Bound states of a tree with eight attractive vertices and two leads

The wires are AB, CD, CE, EG, FH of length 1; AC, DF of length 2. Half-infinite leads start at A and B. A continuous ψ has the energy ∫ψ′² + Σαψ(vertex)², with α = −2 at A, B, C, D, E, F, G and H. Count the levels λ = −κ² below the continuum, and bound them.

Bounds on λ and κ are rounded outwards (lower ones down, upper ones up), and for the supersolution κ coth κℓ is rounded down and κ/sinh κℓ up. Percentages come from the printed bounds, and are rounded up.

For given vertex values, named after the vertices, the least energy is approached with ψ linear on the wires and nearly constant on the leads:

−A²/2 − B² + C²/2 − D²/2 − F²/2 − G² − H² − 2AB − AC − 2CD − 2CE − DF − 2EG − 2FH
= −(B + A)² + (1/2)(A − C)² − (G + E)² + (E − C)² − (C + D)² + (1/2)(D − F)² − (F + H)².

With four negative squares, there are exactly four negative levels. Only seven squares appear, so there is also a bounded solution at exactly zero energy.

Cutting every wire at its midpoint lowers all levels, and forcing ψ = 0 at a vertex's neighbours raises the lowest. Either way, each attractive vertex is left at the centre of a star, whose κ solves one equation.

vertex | cut star | pinned star
A | κ[1 + tanh(κ/2) + tanh(κ)] = 2, κ ≤ 0.926 | κ[1 + coth(κ) + coth(2κ)] = 2, κ ≥ 0.368
B | κ[1 + tanh(κ/2)] = 2, κ ≤ 1.279 | κ[1 + coth(κ)] = 2, κ ≥ 0.796
C | κ[2 tanh(κ/2) + tanh(κ)] = 2, κ ≤ 1.107 | unbound: Σ1/ℓ = 5/2 ≥ 2
D, F | κ[tanh(κ/2) + tanh(κ)] = 2, κ ≤ 1.362 | κ[coth(κ) + coth(2κ)] = 2, κ ≥ 0.742
E | κ[2 tanh(κ/2)] = 2, κ ≤ 1.544 | unbound: Σ1/ℓ = 2 ≥ 2
G, H | κ[tanh(κ/2)] = 2, κ ≤ 2.4 | κ[coth(κ)] = 2, κ ≥ 1.91

So −5.76 ≤ λ₁ ≤ −3.64.

For given vertex values, the least energy plus κ²∫ψ² is a quadratic form. Its matrix Q has the diagonal α + κ×(leads) + Σκ coth κℓ and the off-diagonals −κ/sinh κℓ. At κ = 2.07, (κ coth κℓ, κ/sinh κℓ) is (2.136, 0.531) for ℓ = 1; (2.071, 0.066) for ℓ = 2. Rounded down and applied to (1, 1, 1, 1, 4, 5, 16, 20), Q gives

A: 4.277×1 − 0.531×1 − 0.066×1 = 3.68
B: 2.206×1 − 0.531×1 = 1.675
C: 4.343×1 − 0.066×1 − 0.531×(1 + 4) = 1.622
D: 2.207×1 − 0.531×1 − 0.066×5 = 1.346
E: 2.272×4 − 0.531×(1 + 16) = 0.061
F: 2.207×5 − 0.066×1 − 0.531×20 = 0.349
G: 0.136×16 − 0.531×4 = 0.052
H: 0.136×20 − 0.531×5 = 0.065

Such a positive vector with no negative row (a supersolution) makes Q positive semidefinite, so λ₁ ≥ −4.2849. In general Q has one negative pivot for each level below −κ². Take the pivots from A to H.

At κ = 2.063 they are 4.26, 2.13, 4.32, 2.13, 2.19, 2.19, 0.0013, 0.0012, and at 2.062 the negative one is H's −7.9×10⁻⁵, so −4.2560 ≤ λ₁ ≤ −4.2518.
At κ = 2.062 they are 4.25, 2.13, 4.32, 2.13, 2.19, 2.19, 0.00011, −7.9×10⁻⁵, and at 2.061 the negative ones are G's −0.0010 and H's −0.0011, so −4.2519 ≤ λ₂ ≤ −4.2477.
At κ = 1.118 they are 1.65, 0.097, 1.73, 0.142, −0.669, 0.765, −0.459, 0.125, and at 1.117 the negative ones are E's −0.71, G's −0.48 and H's −0.0053, so −1.2500 ≤ λ₃ ≤ −1.2476.
At κ = 1.062 they are 1.51, −0.050, 2.16, 0.121, −0.481, 0.875, −0.824, 0.119, and at 1.061 the negative ones are B's −0.053, E's −0.54, G's −0.85 and H's −0.029, so −1.1279 ≤ λ₄ ≤ −1.1257.

Against those upper bounds, κ² of the deepest cut stars overstates the binding energies by at most 36%, 36%, 92% and 65%, and the supersolution, with κ set just above the numerical ground state's, overstates the first by at most 0.78%.